An undecomino in the magnetic field B = 2

· · ■ ■ ·
· ■ ■ ■ ■
· ■ ■ · ·
■ ■ ■ · ·

These unit squares have the origin at the picture's lower left corner. Bound the lowest eigenvalue λ₁ of the continuum (−i∇ − A)², with curl A = B and hard walls.

Bounds, including that on |A|, are rounded outwards (lower ones down, upper ones up). Percentages come from the printed bounds.

The flux is 2×11/2π = 3.50 quanta. Take A = B(0.1x − 0.5y + 0.6, 0.5x − 0.1y − 1.1).

hull corner | A/B | squared
(0, 0) | (0.6, −1.1) | 1.57
(3, 0) | (0.9, 0.4) | 0.97
(5, 2) | (0.1, 1.2) | 1.45
(5, 3) | (−0.4, 1.1) | 1.37
(4, 4) | (−1, 0.5) | 1.25
(2, 4) | (−1.2, −0.5) | 1.69
(1, 3) | (−0.8, −0.9) | 1.45
(0, 1) | (0.1, −1.2) | 1.45

So |A| ≤ 1.3B, and by the triangle inequality no √λₙ moves faster than 1.3 per unit of B. If the bound so carried for level n exceeds Ritz value n − 1, Lehmann–Goerisch restores tight lower bounds below n. Each step thus spends at least one level. At B = 0, where Lehmann–Goerisch starts the chain from Liu's bound on a higher level, 3.1216 ≤ λ₁ ≤ 3.1220. Each row carries one bound to the next field, checks it against the Ritz value below it, and encloses λ₁ there.

at the old B | new B | carried bound | Ritz | λ₁
λ₃₄ ≥ 48.94 | 0.02 | (√48.94 − 0.026)² ≥ 48.57 | λ₃₃ ≤ 47.50 | 3.121 to 3.122
λ₃₀ ≥ 44.13 | 0.04 | (√44.13 − 0.026)² ≥ 43.78 | λ₂₉ ≤ 42.67 | 3.121 to 3.123
λ₂₇ ≥ 40.69 | 0.06 | (√40.69 − 0.026)² ≥ 40.35 | λ₂₆ ≤ 39.84 | 3.121 to 3.123
λ₂₅ ≥ 38.70 | 0.14 | (√38.70 − 0.104)² ≥ 37.41 | λ₂₄ ≤ 36.94 | 3.123 to 3.124
λ₂₃ ≥ 36.37 | 0.22 | (√36.37 − 0.104)² ≥ 35.12 | λ₂₂ ≤ 34.55 | 3.126 to 3.127
λ₂₂ ≥ 34.26 | 0.34 | (√34.26 − 0.156)² ≥ 32.45 | λ₂₁ ≤ 31.90 | 3.133 to 3.134
λ₂₁ ≥ 31.71 | 0.4 | (√31.71 − 0.078)² ≥ 30.83 | λ₂₀ ≤ 30.43 | 3.137 to 3.139
λ₂₀ ≥ 30.21 | 0.46 | (√30.21 − 0.078)² ≥ 29.35 | λ₁₉ ≤ 29.03 | 3.142 to 3.144
λ₁₈ ≥ 28.63 | 0.6 | (√28.63 − 0.182)² ≥ 26.71 | λ₁₇ ≤ 26.46 | 3.157 to 3.159
λ₁₆ ≥ 25.77 | 0.76 | (√25.77 − 0.208)² ≥ 23.70 | λ₁₅ ≤ 23.42 | 3.179 to 3.181
λ₁₄ ≥ 22.87 | 0.84 | (√22.87 − 0.104)² ≥ 21.88 | λ₁₃ ≤ 21.63 | 3.192 to 3.194
λ₁₃ ≥ 21.51 | 0.94 | (√21.51 − 0.13)² ≥ 20.32 | λ₁₂ ≤ 20.07 | 3.210 to 3.212
λ₁₂ ≥ 19.98 | 1.06 | (√19.98 − 0.156)² ≥ 18.60 | λ₁₁ ≤ 18.52 | 3.234 to 3.236
λ₁₁ ≥ 18.40 | 1.2 | (√18.40 − 0.182)² ≥ 16.87 | λ₁₀ ≤ 16.69 | 3.266 to 3.267
λ₁₀ ≥ 16.64 | 1.34 | (√16.64 − 0.182)² ≥ 15.18 | λ₉ ≤ 14.98 | 3.301 to 3.303
λ₉ ≥ 14.92 | 1.42 | (√14.92 − 0.104)² ≥ 14.12 | λ₈ ≤ 14.03 | 3.323 to 3.325
λ₈ ≥ 13.96 | 1.48 | (√13.96 − 0.078)² ≥ 13.38 | λ₇ ≤ 13.22 | 3.340 to 3.342
λ₇ ≥ 13.15 | 1.66 | (√13.15 − 0.234)² ≥ 11.50 | λ₆ ≤ 11.29 | 3.396 to 3.398
λ₆ ≥ 11.24 | 1.74 | (√11.24 − 0.104)² ≥ 10.55 | λ₅ ≤ 10.40 | 3.423 to 3.425
λ₅ ≥ 10.33 | 1.84 | (√10.33 − 0.13)² ≥ 9.511 | λ₄ ≤ 9.291 | 3.458 to 3.460
λ₄ ≥ 9.246 | 2 | (√9.246 − 0.208)² ≥ 8.024 | λ₃ ≤ 6.489 | 3.51861 to 3.51925

After 21 steps with 1666 quintic functions (12 s), 3.51861 ≤ λ₁ ≤ 3.51925, a width of 0.16% of the magnetic shift, which is about 3.51925 − 3.1216 = 0.39765. Also 4.662 ≤ λ₂ ≤ 4.664 and 6.486 ≤ λ₃ ≤ 6.489. The Landau bound λ₁ ≥ B reaches 57% of λ₁, and the diamagnetic bound, which is the field-free 3.1216, reaches 89%. Uncertified, the field-free state has the position covariance C ≈ [0.263, 0.192; 0.192, 0.522], so its shift B² det C/tr C ≈ 0.512 in the best linear gauge is 1.29 times the true one.